Lower bounds from spin-reflection positivity for an acyclic C₁₂H₁₄ non-Kekulé diradical in the Pariser–Parr–Pople model

The molecule is C₁₂H₁₄, with the SMILES [CH2]C(=C)C(=C)C=C(C=C)C([CH2])=C. Its 12 carbons, numbered in that order, have one π orbital each, and the 11 bonds are 1–2–3, 4–5, 6–7–8–9, 10–11, 2–4, 4–6, 7–10 and 10–12. The Hamiltonian is H = −t Σ hᵢⱼ + U Σ nᵢ↑nᵢ↓ + Σ Vᵢⱼ(nᵢ − 1)(nⱼ − 1), where hᵢⱼ = Σσ (c†ᵢσ cⱼσ + h.c.) hops along a bond. Here t = 2.4 eV and U = 8 eV. The geometry is idealized as flat, with bonds of 1.4 Å and 120° angles; 1–2–4–5, 2–4–6–7, 4–6–7–10, 6–7–8–9 and 6–7–10–11 are trans. The last sum has each pair of atoms once. At r Å apart, Vᵢⱼ is the screened form U/(2√(1 + 0.6117r²)) rounded to 0.01 eV, which at the shortest distances gives 2.70 eV at 1.40 Å, 1.87 eV at 2.42 Å and 1.66 eV at 2.80 Å.

E(M) is the lowest energy of this finite lattice model with 12 π electrons and Sᶻ = M, that is, with total spin at least M. We certify these energies and the spin gap.

Bounds are rounded outwards (lower ones down, upper ones up), unless marked ≈. Differences and percentages come from the printed numbers, and errors marked < are rounded up.

Atoms 1, 3, 4, 7, 9, 11 and 12 form one sublattice, against five in the other, and we start from half the difference, M = 1. Exchange particles and holes for the down spins, with a sign on one sublattice. A state becomes a 792×792 matrix W, indexed by the occupations a of seven up electrons and b of seven down holes. H acts as L(W) = TW + WT + D∘W, where T is the spinless hopping, ∘ multiplies entries, and D(a, b) = ½Σᵢⱼ Vᵢⱼ(aᵢ − bᵢ)(aⱼ − bⱼ) with Vᵢᵢ = 8 eV. Moving one electron from atom 1 to 2 costs D = 8 − 2.7 = 5.3 eV. The matrix V has no eigenvalue below 4.61 eV, so the cross term −a·Vb is minus a Gram matrix.

Replacing a Hermitian W by |W| can't raise that term and changes no other, so some lowest state has W₀ ⪰ 0 (Lieb). If W ≻ 0 and L(W) ⪰ eW, then E(1) tr(W₀W) = tr(W₀L(W)) ≥ e tr(W₀W). This matrix form of Barta's bound needs only 792×792 factorizations for 627,264 amplitudes. The Hückel levels are ±5.281, ±4.494, ±2.933, ±2.400, ±0.953 and 0 (twice) eV. W = 1 has L(W) = 2T, so the lowest seven give e ≈ 2×(−16.061) = −32.122 eV. The best determinant found gives −18.38256 eV and a converged Lanczos vector −20.20682 eV. Errors below are measured from the latter, as shares of the correlation energy between the two, 1.82426 eV.

The matrix exp(−βT) is a projected spin-density-wave state, and multiplying its entries by exp(−gD), a Jastrow factor, keeps it positive (β and g are in 1/eV). With tr W² = 1 and δ = 10⁻⁷ added to the diagonal, the largest e and the Rayleigh quotient bracket E(1) (a dash is below −100):

β | g = 0 | g = 0.02 | g = 0.05 | g = 0.07 | g = 0.1
0.2 | [−22.8, −16.2] | [−23.2, −15.6] | [−24.0, −14.5] | [−24.5, −13.6] | [−25.3, −12.3]
0.4 | [–, −18.4] | [−56, −18.7] | [−21.7, −18.6] | [−21.7, −18.3] | [−22.6, −17.4]
0.5 | [–, −18.3] | [−84, −18.9] | [−25.7, −19.21] | [−21.3, −19.1] | [−21.9, −18.5]
1 | [–, −17.5] | [–, −18.4] | [−51, −19.41] | [−36, −19.71] | [−27.8, −19.67]
2 | [–, −17.0] | [–, −18.1] | [−83, −19.22] | [−66, −19.62] | [−51, −19.75]
5 | [–, −16.9] | [–, −18.0] | [–, −19.1] | [–, −19.57] | [–, −19.71]

The best lower bound here, at β = 0.5 and g = 0.07, errs by 60%, and the best upper bound, at β = 2 and g = 0.1, by 25%. The latter state's own lower bound is worse than that of W = 1. Lanczos vectors grown from W = 1 needn't be positive, so δ is tuned for their lower bounds.

steps | least eigenvalue of W | δ | E(1) ≥ | error | E(1) ≤ | error
4 | −0.03 | 0.1 | −25.57 | 294% | −16.407 | 208%
8 | −0.009 | 0.1 | −22.46 | 124% | −19.486 | 40%
12 | −0.01 | 0.1 | −26.43 | 341% | −19.988 | 12%
16 | −0.01 | 0.1 | −27.68 | 410% | −20.175 | 1.7%
24 | −2×10⁻⁴ | 0.003 | −24.51 | 236% | −20.20633 | 0.027%
32 | −3×10⁻⁵ | 10⁻⁴ | −21.30 | 60% | −20.20682 | <0.0006%

After 108 Lanczos steps, W's eigenvalues begin 0.850, 0.275, 0.193, 0.183 and 0.180, and nine of the 792 are below 10⁻⁷. With δ = 10⁻⁹ it proves −20.20684 ≤ E(1) ≤ −20.20682 eV, in 5.8 s. Other sectors go the same way.

M | size of W | free electrons | E(M) ≥ | E(M) ≤ | E(M) − E(M − 1)
0 | 924 | −32.122 | −20.2069 | −20.2068 | –
1 | 792 | −32.122 | −20.2069 | −20.2068 | [−0.0001, 0.0001]
2 | 495 | −30.216 | −19.0574 | −19.0573 | [1.1494, 1.1496]
3 | 220 | −25.416 | −16.0616 | −16.0615 | [2.9957, 2.9959]
4 | 66 | −19.550 | −12.4618 | −12.4617 | [3.5997, 3.5999]
5 | 12 | −10.562 | −6.5329 | −6.5328 | [5.9288, 5.9290]
6 | 1 | 0.000 | 0.0000 | 0.0000 | [6.5328, 6.5329]

So E(1) belongs to a triplet, no state lies more than 0.0001 eV below it, and the lowest state of higher spin is 1.1494 to 1.1496 eV above it, against 1.906 eV for free electrons.